Overlapping pair projectors on a graph of six sites and nine bonds

Each site has d states, and Pᵢⱼ projects two sites on the pair state (i,j) = Σₖ|kk⟩/√d. Enclose the lowest eigenvalue E₀ of
  (a) H = −2P₁₂ − 2P₁₃ − 3P₂₃ − 2P₂₄ − 2P₂₅ − 2P₂₆ − 2P₃₄ − 2P₃₅ − 2P₃₆, with d = 5
  (b) H = −2P₁₂ − 2P₁₃ − 3P₂₃ − 2P₂₄ − 2P₂₅ − 2P₂₆ − 2P₃₄ − 2P₃₅ − 2P₃₆, with d = 4
  (c) H = −P₁₂ − P₁₃ − 2P₂₃ − P₂₄ − P₂₅ − P₂₆ − P₃₄ − P₃₅ − P₃₆, with d = 5

Bounds, including intermediate ones, are rounded outwards (lower ones down, upper ones up). Percentages come from the rounded numbers as printed.

(a) Giving each term its own lowest eigenvalue, E₀ ≥ −19. Two projectors that share a site obey PP′P = P/d², so their ranges overlap by 1/d. Divide each bond's coupling into weights w for its two ends. Around one site, Σ wP is then at most the top eigenvalue of the Gram matrix with diagonal w and other entries √(ww′)/d. That matrix is diagonal plus rank one, so a number λ, no less than any w, is at least that eigenvalue if Σ w/(dλ − (d − 1)w) ≤ 1. Split −H into the left sides of
  2P₁₂ + (3/2)P₂₃ + 2P₂₄ + 2P₂₅ + 2P₂₆ ≤ 3.45, as 2/9.25 + 1.5/11.25 + 2/9.25 + 2/9.25 + 2/9.25 ≤ 0.9982
  2P₁₃ + (3/2)P₂₃ + 2P₃₄ + 2P₃₅ + 2P₃₆ ≤ 3.45, as 2/9.25 + 1.5/11.25 + 2/9.25 + 2/9.25 + 2/9.25 ≤ 0.9982
So E₀ ≥ −69/10 = −6.9.

For an upper bound, take 2a + 2b + c with a = (1,2)(3,4)(5,6), b = (1,3)(2,4)(5,6), c = (1,2)(3,5)(4,6). Two such products, drawn together, form loops, and overlap by d^(loops − pairs). Pᵢⱼ multiplies that by 1 if i and j are an odd number of steps apart on a loop, by 1/d if an even number, and by 1/d² if on different loops. So
  ⟨a|H|a⟩ = −(4 + 15/25) = −23/5
  ⟨a|b⟩ = 1/5, ⟨a|H|b⟩ = −(1/5)(8 + 3/5 + 8/25) = −223/125
  ⟨a|c⟩ = 1/5, ⟨a|H|c⟩ = −(1/5)(6 + 2/5 + 11/25) = −171/125
  ⟨b|H|b⟩ = −(4 + 15/25) = −23/5
  ⟨b|c⟩ = 1/25, ⟨b|H|c⟩ = −(1/25)(12 + 7/5) = −67/125
  ⟨c|H|c⟩ = −(4 + 15/25) = −23/5
and ⟨H⟩ = [4·(−23/5) + 8·(−223/125) + 4·(−171/125) + 4·(−23/5) + 4·(−67/125) − 23/5]/[4 + 8·(1/5) + 4·(1/5) + 4 + 4·(1/25) + 1] = −7911/1445 ≤ −5.4747.

Hence −6.9 ≤ E₀ ≤ −5.4747, a gap of 30% of the trial energy's depth below the spectrum's mean (at −19/25).

(b) Term by term, E₀ ≥ −19. Split −H into the left sides of
  2P₁₂ + (3/2)P₂₃ + 2P₂₄ + 2P₂₅ + 2P₂₆ ≤ 3.83, as 2/9.32 + 1.5/10.82 + 2/9.32 + 2/9.32 + 2/9.32 ≤ 0.9971
  2P₁₃ + (3/2)P₂₃ + 2P₃₄ + 2P₃₅ + 2P₃₆ ≤ 3.83, as 2/9.32 + 1.5/10.82 + 2/9.32 + 2/9.32 + 2/9.32 ≤ 0.9971
So E₀ ≥ −7.66.

For an upper bound, take a + b + c with a = (1,2)(3,4)(5,6), b = (1,3)(2,4)(5,6), c = (1,4)(2,5)(3,6). So
  ⟨a|H|a⟩ = −(4 + 15/16) = −79/16
  ⟨a|b⟩ = 1/4, ⟨a|H|b⟩ = −(1/4)(8 + 3/4 + 8/16) = −37/16
  ⟨a|c⟩ = 1/16, ⟨a|H|c⟩ = −(1/16)(11 + 8/4) = −13/16
  ⟨b|H|b⟩ = −(4 + 15/16) = −79/16
  ⟨b|c⟩ = 1/16, ⟨b|H|c⟩ = −(1/16)(11 + 8/4) = −13/16
  ⟨c|H|c⟩ = −(4 + 15/16) = −79/16
and ⟨H⟩ = [−79/16 + 2·(−37/16) + 2·(−13/16) − 79/16 + 2·(−13/16) − 79/16]/[1 + 2·(1/4) + 2·(1/16) + 1 + 2·(1/16) + 1] = −6.05.

Hence −7.66 ≤ E₀ ≤ −6.05, a gap of 33% of the trial energy's depth below the spectrum's mean (at −19/16). Numerically (uncertified) E₀ ≈ −7.6458, so the upper bound has over 99% of the slack.

(c) Term by term, E₀ ≥ −10. Split −H into the left sides of
  P₁₂ + P₂₃ + P₂₄ + P₂₅ + P₂₆ ≤ 1.8, as 1/5 + 1/5 + 1/5 + 1/5 + 1/5 = 1
  P₁₃ + P₂₃ + P₃₄ + P₃₅ + P₃₆ ≤ 1.8, as 1/5 + 1/5 + 1/5 + 1/5 + 1/5 = 1
So E₀ ≥ −18/5 = −3.6.

For an upper bound, take a + b + c with a = (1,2)(3,4)(5,6), b = (1,3)(2,4)(5,6), c = (1,4)(2,3)(5,6). So
  ⟨a|H|a⟩ = −(2 + 8/25) = −58/25
  ⟨a|b⟩ = 1/5, ⟨a|H|b⟩ = −(1/5)(4 + 2/5 + 4/25) = −114/125
  ⟨a|c⟩ = 1/5, ⟨a|H|c⟩ = −(1/5)(4 + 2/5 + 4/25) = −114/125
  ⟨b|H|b⟩ = −(2 + 8/25) = −58/25
  ⟨b|c⟩ = 1/5, ⟨b|H|c⟩ = −(1/5)(4 + 2/5 + 4/25) = −114/125
  ⟨c|H|c⟩ = −(2 + 8/25) = −58/25
and ⟨H⟩ = [−58/25 + 2·(−114/125) + 2·(−114/125) − 58/25 + 2·(−114/125) − 58/25]/[1 + 2·(1/5) + 2·(1/5) + 1 + 2·(1/5) + 1] = −2.96.

Hence −3.6 ≤ E₀ ≤ −2.96, a gap of 25% of the trial energy's depth below the spectrum's mean (at −2/5).